Cutting planes from counting electrons and coupling spins: 10 electrons in 9 orbitals of the molecule [NH2][Mg][NH2] with its N1–Mg and Mg–N3 bonds stretched to 2.95 Å

The molecule H₄MgN₂ (SMILES [NH2][Mg][NH2], with its heavy atoms numbered from the left), with its N1–Mg and Mg–N3 bonds stretched from 1.91 to 2.95 Å. Bond lengths in Å: N1–H5 1.02. We keep 10 electrons in 9 localized RHF/6-31G orbitals, and freeze the other 20. Filled in the mean field: 1 = σ(N1–H5), 2 = σ(N1–Mg), 3 = σ(Mg–N3), 4 = sp(N1), 5 = sp(N3). Empty: 6 = pz(Mg), 7 = p(Mg), 8 = p′(Mg), 9 = σ*(N1–H5).

H = Σ h_pq E_pq + ½ Σ (pq|rs)(E_pq E_rs − δ_qr E_ps), where E_pq = a_p†a_q + b_p†b_q, and a and b annihilate up and down electrons. Our bounds are for this finite model, defined by these rounded integrals, with h_pq = h_qp, (pq|rs) = (qp|rs) = (rs|pq) and all others zero. Repulsion integrals under 10 were replaced by their mean field. All energies are in millihartree.
h11 = −3682, h22 = −3104, h33 = −2498, h44 = −3481, h55 = −2696, h66 = −1645, h77 = −1697, h88 = −2017, h99 = −2677, h12 = −186, h13 = 3, h14 = −198, h17 = 15, h19 = −466, h23 = 120, h24 = −177, h25 = 2, h26 = 15, h27 = 122, h28 = 370, h29 = −21, h34 = 2, h35 = −177, h36 = 15, h37 = −77, h38 = −226, h45 = 1, h46 = −38, h47 = −166, h48 = 105, h49 = −22, h56 = −18, h57 = 96, h58 = −80, h69 = −14, h78 = −19, h79 = −3, h89 = 32
(11|11) = 739, (11|22) = 427, (11|33) = 110, (11|44) = 503, (11|55) = 95, (11|66) = 146, (11|77) = 154, (11|88) = 200, (11|99) = 672, (22|22) = 490, (22|33) = 145, (22|44) = 460, (22|55) = 120, (22|66) = 197, (22|77) = 200, (22|88) = 246, (22|99) = 411, (33|33) = 490, (33|44) = 120, (33|55) = 460, (33|66) = 197, (33|77) = 200, (33|88) = 246, (33|99) = 109, (44|44) = 735, (44|55) = 100, (44|66) = 159, (44|77) = 168, (44|88) = 220, (44|99) = 494, (55|55) = 735, (55|66) = 159, (55|77) = 168, (55|88) = 220, (55|99) = 93, (66|66) = 264, (66|77) = 227, (66|88) = 222, (66|99) = 144, (77|77) = 252, (77|88) = 220, (77|99) = 151, (88|88) = 250, (88|99) = 196, (99|99) = 665
(12|12) = 28, (14|14) = 32, (19|19) = 173, (24|24) = 38, (26|26) = 13, (27|27) = 13, (28|28) = 41, (29|29) = 19, (35|35) = 38, (36|36) = 13, (37|37) = 13, (38|38) = 41, (49|49) = 33, (67|67) = 15, (68|68) = 14, (78|78) = 13
(11|12) = 33, (11|14) = 25, (11|17) = −15, (11|19) = 39, (11|23) = −18, (11|27) = −23, (11|28) = −72, (11|29) = 24, (11|46) = 10, (11|47) = 35, (11|48) = −13, (11|49) = 38, (11|78) = 10, (22|12) = 32, (22|19) = 97, (22|23) = −14, (22|24) = 36, (22|26) = −15, (22|27) = −18, (22|28) = −58, (22|47) = 21, (22|48) = −25, (22|49) = −13, (33|23) = −14, (33|35) = 36, (33|36) = −15, (33|37) = 18, (33|38) = 58, (33|57) = −21, (33|58) = 25, (44|14) = 33, (44|19) = 137, (44|23) = −19, (44|24) = 29, (44|27) = −29, (44|28) = −82, (44|29) = −14, (44|38) = 10, (44|46) = 18, (44|47) = 54, (44|48) = −29, (44|49) = −10, (55|23) = −19, (55|28) = −10, (55|35) = 29, (55|37) = 29, (55|38) = 82, (55|56) = 18, (55|57) = −54, (55|58) = 29, (66|19) = 11, (66|23) = 12, (66|28) = 17, (66|38) = −17, (77|19) = 12, (77|23) = 11, (77|28) = 15, (77|38) = −15, (88|19) = 28, (88|24) = 13, (88|35) = 13, (99|12) = 24, (99|14) = 14, (99|17) = −13, (99|19) = 14, (99|23) = −17, (99|27) = −21, (99|28) = −70, (99|29) = 18, (99|46) = 11, (99|47) = 34, (99|48) = −16, (99|49) = 28
(12|19) = 10, (12|29) = 18, (14|19) = 17, (14|49) = 25, (19|27) = −11, (19|28) = −33, (19|47) = 14, (19|49) = −11, (24|48) = −15, (24|49) = −11, (28|47) = −10, (35|58) = 15, (38|57) = −10

How far can a lower bound on the energy E of the lowest singlet be raised by linear inequalities that can be derived by hand, with no new matrix conditions? The variational 2-RDM (two-electron reduced density matrix) lower bound, or bootstrap, is a semidefinite program. Its unknowns are the one- and two-body moments (expectation values), and it minimizes ⟨H⟩ under conditions that the true state meets. The moments that it finds, the minimizer, need not be those of any state. They can be taken real, and averaged over spin rotations. We start with the sum rules ⟨N⟩ = 10, ⟨E_pq N⟩ = 10⟨E_pq⟩ and ⟨S²⟩ = 0, and with ⟨O†O⟩ ≥ 0 for every O that removes two electrons (the P condition), adds two (Q) or moves one (G). At each step we try several further conditions, and keep the cheapest that gains at least three quarters as much as the best.

For orbital 1, say, n1 = E11, m1 = 2 − n1, S1 is its spin, and z1, s1 and d1 project on zero, single and double occupation. A configuration lists the number of electrons in each orbital. The upper bound comes from a trial state, here the lowest singlet eigenvector, at −17871.643. Its main configurations, with their weights rounded down, are 222220000 97.9%, 022220002 0.85%, 220220020 0.21%, 202220020 0.21%, 112220011 0.15%, 212220010 0.06%. Numbers are computed in floating point unless they are called proved. Proved bounds are rounded outwards. Unproved energies and gains can be off by 1 in their last digit, as we round them so that they add up. Working uses the printed numbers, an expectation value given without working uses the unrounded moments, and a 0 may be a small number rounded.

Step 1. P, Q and G give −17873.996, which leaves a gap of 2.353. We show a few of the moments, rounded, in units of 10⁻⁴. We mostly pick ones that differ a lot from the trial state's, or that a test below depends on.
moment | meaning | trial state | minimizer
d9 | σ*(N1–H5) doubly occupied | 96 | 106
m2m3 | holes in σ(N1–Mg) times holes in σ(Mg–N3) | 0 | 58
m3n9 | holes in σ(Mg–N3) times electrons in σ*(N1–H5) | 1 | 143
m5n6 | holes in sp(N3) times electrons in pz(Mg) | 0 | 21
n8n9 | electrons in p′(Mg) times electrons in σ*(N1–H5) | 19 | 168
E32² | a pair from σ(N1–Mg) to σ(Mg–N3) | 53 | 70
E82E74 | electrons from σ(N1–Mg) to p′(Mg) and from sp(N1) to p(Mg) | 471 | 824
Against the trial state, the minimizer changes the terms of H that move no electrons by +4.43. Among the others, it saves most on moving two electrons from σ(N1–Mg) and sp(N1) to p(Mg) and p′(Mg) (−0.71), then a pair from sp(N1) to σ*(N1–H5) (−0.67), then two electrons from σ(N1–H5) and σ(N1–Mg) to p′(Mg) and σ*(N1–H5) (−0.52).
With K = n6 + n7 + n8 + n9 electrons excited, ⟨K(K − 1)⟩/⟨K⟩ would be 1 for double excitations alone. It is 0.97 in the trial state and 2.20 in the minimizer, whose excitations come in larger bunches.

To find the numbered tests, we scan thousands of simple inequalities at the minimizer, and pick a few that it breaks, favouring short ones with a large estimated gain.

(1) An orbital that is empty or doubly occupied acts as a spin ½ (Anderson's pseudospin), which adding a pair flips. W = ¼[(n2 − 1)(n3 − 1) + (E23² + E32²)] is a product of the pseudospins of σ(N1–Mg) and σ(Mg–N3). It is ¼ or −¾ if neither is singly occupied, and otherwise 0. So W ≤ ¼(1 − s2).
⟨¼(1 − s2) − W⟩ = ⟨¼ m3 + ½ z2 − ¼ m2m3 − ½ E32²⟩ = ¼(92) + ½(46) − ¼(58) − ½(70) = −3.5, which is impossible. The trial state gives 3.4. Mixing in 3.5/6.9 ≈ 51% of the trial state would repair it, so alone it can close at most that much of the gap.

(2) The spin of σ(N1–H5) can couple to σ*(N1–H5) only while that holds one electron, and S1·S9 is −¾ in a singlet and ¼ in a triplet. So S1·S9 ≥ −¾ s9.
⟨¾ s9 + S1·S9⟩ = ¾(20) + (−18) = −3, which is impossible. The trial state gives 0.4.

(3) An odd number of electrons in sp(N3), pz(Mg) and p(Mg) leaves a net spin. With Y = m5 − n6 − n7 + 1 and T = S5 + S6 + S7, Y + 2Tz is odd, so its square is at least 1, and averaging over rotations gives 3Y² + 4T² ≥ 3.
⟨Y²⟩ = ⟨1 + 3 m5 − n6 − n7 + 2 z5 + 2 d6 + 2 d7 − 2 m5n6 − 2 m5n7 + 2 n6n7⟩ = 10000 + 3(24) − 41 − 99 + 2(0) + 2(12) + 2(12) − 2(21) − 2(26) + 2(1) = 9888
⟨T²⟩ = ⟨¾ s5 + ¾ s6 + ¾ s7 + 2 S5·S6 + 2 S5·S7 + 2 S6·S7⟩ = ¾(23) + ¾(16) + ¾(75) + 2(−7) + 2(−14) + 2(−1) = 41.5
⟨3Y² + 4T² − 3⟩ = 3(9888) + 4(41.5) − 30000 = −170, which is impossible. The trial state gives 18.4.

A triangle inequality says that the probabilities of an occupation pattern on three spin orbitals and of its opposite have a nonnegative sum.
A condition's cost is its number of Lagrange multipliers: one for an equation or inequality, and r(r + 1)/2 for each spin block with r rows, which makes 10044 for P, Q and G. Its gain is the rise in the bound when we add it and solve again.
condition | cost | gain
(1) alone | 1 | 0.027
(2) alone | 1 | 0.033
(3) alone | 1 | 0.072
(1) for every choice of orbitals | 72 | 0.027
(2) for every choice of orbitals | 72 | 0.033
(3) for every choice of orbitals | 84 | 0.144
all triangle inequalities | 1632 | 0.167
We keep (3) for every choice of orbitals, and the gap falls to 2.209.

Step 2.
moment | meaning | trial state | minimizer
d9 | σ*(N1–H5) doubly occupied | 96 | 108
m2n9 | holes in σ(N1–Mg) times electrons in σ*(N1–H5) | 27 | 93
m3n9 | holes in σ(Mg–N3) times electrons in σ*(N1–H5) | 1 | 144
n8n9 | electrons in p′(Mg) times electrons in σ*(N1–H5) | 19 | 164
E94² | a pair from sp(N1) to σ*(N1–H5) | −392 | −631
⟨K(K − 1)⟩/⟨K⟩ is 2.18, against 0.97 in the trial state.

(4) An odd number of electrons in σ(N1–H5), σ(N1–Mg), sp(N1) and σ*(N1–H5) leaves a net spin. With Y = m1 + m2 + m4 − n9 − 1 and T = S1 − S2 + S4 + S9, Y + 2Tz is odd, so 3Y² + 4T² ≥ 3.
⟨Y²⟩ = ⟨1 − m1 − m2 − m4 + 3 n9 + 2 z1 + 2 z2 + 2 z4 + 2 d9 + 2 m1m2 + 2 m1m4 − 2 m1n9 + 2 m2m4 − 2 m2n9 − 2 m4n9⟩ = 10000 − 216 − 131 − 59 + 3(237) + 2(87) + 2(41) + 2(11) + 2(108) + 2(41) + 2(24) − 2(401) + 2(24) − 2(93) − 2(67) = 9855
⟨T²⟩ = ⟨¾ s1 + ¾ s2 + ¾ s4 + ¾ s9 − 2 S1·S2 + 2 S1·S4 + 2 S1·S9 − 2 S2·S4 − 2 S2·S9 + 2 S4·S9⟩ = ¾(41) + ¾(50) + ¾(38) + ¾(21) − 2(1) + 2(−4) + 2(−18) − 2(1) − 2(2) + 2(1) = 62.5
⟨3Y² + 4T² − 3⟩ = 3(9855) + 4(62.5) − 30000 = −185, which is impossible. The trial state gives 61. So alone it can close at most 185/246 ≈ 75% of the gap.

(5) W = 3 S1·S9 − S2·S9 vanishes unless σ*(N1–H5) has an unpaired electron. If only orbital 1 has one too, W ≥ −9/4, and if only 2 has, W ≥ −¼. If both have, W is ½ in the quartet and −½ ± ½√13 in the doublets. So, rounding down, W ≥ −(19/8) s9.
⟨(19/8) s9 + 3 S1·S9 − S2·S9⟩ = (19/8)(21) + 3(−18) − 2 ≈ −6.1, which is impossible. The trial state gives 4.3. So alone it can close at most 6.1/10.4 ≈ 59% of the gap.

condition | cost | gain
(4) alone | 1 | 0.117
(5) alone | 1 | 0.008
(2) alone | 1 | 0.013
all triangle inequalities | 1632 | 0.023
The last addition has cut the gain of all triangle inequalities from 0.167 to 0.023. We keep (4) alone, and the gap falls to 2.092.

Step 3. The unit is now 10⁻⁵.
moment | meaning | trial state | minimizer
d9 | σ*(N1–H5) doubly occupied | 962 | 1073
m2n9 | holes in σ(N1–Mg) times electrons in σ*(N1–H5) | 273 | 794
m3n9 | holes in σ(Mg–N3) times electrons in σ*(N1–H5) | 14 | 1428
m4n9 | holes in sp(N1) times electrons in σ*(N1–H5) | 305 | 656
E82E74 | electrons from σ(N1–Mg) to p′(Mg) and from sp(N1) to p(Mg) | 4708 | 8682
⟨K(K − 1)⟩/⟨K⟩ is 2.18, against 0.97 in the trial state.

(6) An odd number of electrons in σ(N1–H5), σ(N1–Mg), sp(N1) and σ*(N1–H5) leaves a net spin. With Y = m1 + m2 + m4 − n9 − 1 and T = S1 + S2 + S4 + S9, Y + 2Tz is odd, so 3Y² + 4T² ≥ 3.
⟨Y²⟩ = ⟨1 − m1 − m2 − m4 + 3 n9 + 2 z1 + 2 z2 + 2 z4 + 2 d9 + 2 m1m2 + 2 m1m4 − 2 m1n9 + 2 m2m4 − 2 m2n9 − 2 m4n9⟩ = 100000 − 2158 − 1302 − 608 + 3(2354) + 2(876) + 2(388) + 2(99) + 2(1073) + 2(395) + 2(250) − 2(4023) + 2(274) − 2(794) − 2(656) = 98758
⟨T²⟩ = ⟨¾ s1 + ¾ s2 + ¾ s4 + ¾ s9 + 2 S1·S2 + 2 S1·S4 + 2 S1·S9 + 2 S2·S4 + 2 S2·S9 + 2 S4·S9⟩ = ¾(405) + ¾(527) + ¾(410) + ¾(208) + 2(−27) + 2(−23) + 2(−176) + 2(−29) + 2(−12) + 2(16) = 660.5
⟨3Y² + 4T² − 3⟩ = 3(98758) + 4(660.5) − 300000 = −1084, which is impossible. The trial state gives 384. So alone it can close at most 1084/1468 ≈ 74% of the gap.

(7) X = m1 + m4 − n9, or 4 less the electrons in σ(N1–H5), sp(N1) and σ*(N1–H5), takes integer values, so X² ≥ X.
⟨X⟩ = ⟨m1 + m4 − n9⟩ = 2158 + 608 − 2354 = 412
⟨X²⟩ = ⟨m1 + m4 + n9 + 2 z1 + 2 z4 + 2 d9 + 2 m1m4 − 2 m1n9 − 2 m4n9⟩ = 2158 + 608 + 2354 + 2(876) + 2(99) + 2(1073) + 2(250) − 2(4023) − 2(656) = 358
⟨½X(X − 1)⟩ = ½(358) − ½(412) = −27, which is impossible. The trial state gives 41. So alone it can close at most 27/68 ≈ 40% of the gap.

(8) W = 5 S1·S9 − 3 S4·S9 vanishes unless σ*(N1–H5) has an unpaired electron. If only orbital 1 has one too, W ≥ −15/4, and if only 4 has, W ≥ −¾. If both have, W is ½ in the quartet and −4 or 3 in the doublets. So W ≥ −4 s9.
⟨4 s9 + 5 S1·S9 − 3 S4·S9⟩ = 4(208) + 5(−176) − 3(16) = −96, which is impossible. The trial state gives 80. So alone it can close at most 96/176 ≈ 55% of the gap.

condition | cost | gain
(6) alone | 1 | 0.053
(7) alone | 1 | 0.007
(8) alone | 1 | 0.008
(2) alone | 1 | 0.009
(7) for every choice of orbitals | 84 | 0.007
all triangle inequalities | 1632 | 0.009
We keep (6) alone, and the gap falls to 2.039.

In one more step we solve with 3 conditions, but the one that we would keep narrows the gap by under 1%. We stop without it.

Erdahl's T1 condition is ⟨O†O + OO†⟩ ≥ 0 for any sum O of products of three annihilators. The three-body terms cancel. T2 is like T1, but for products of a creator followed by two annihilators. T2′ extends T2 by letting each of its two squares add its own single annihilators, on any of the same orbitals, to O.
These three additions cost 86, and close 13% of the gap. Leaving out each addition in turn would lose 0.066, 0.073 and 0.053. For comparison, P, Q and G would leave 1.001 with all of T1 at a cost of 32490, or 0.073 with all of T2′ at a cost of 332028. On top of all of T2′, our inequalities would add next to nothing.

For the conditions that we kept, the Lagrange multipliers write H as a constant plus terms with nonnegative expectation values (a sum-of-squares certificate, too long to print). Rounding them and the trial state, checking in exact arithmetic and rounding the result outwards proves −17873.683 ≤ E ≤ −17871.643.
Evaluating the certificate in the trial state shows where the remaining gap is, rounded so as to add up: 0.129 in P, 0.463 in Q, 1.282 in G, 0.070 in (3) for every choice of orbitals, 0.060 in (4) and 0.035 in (6).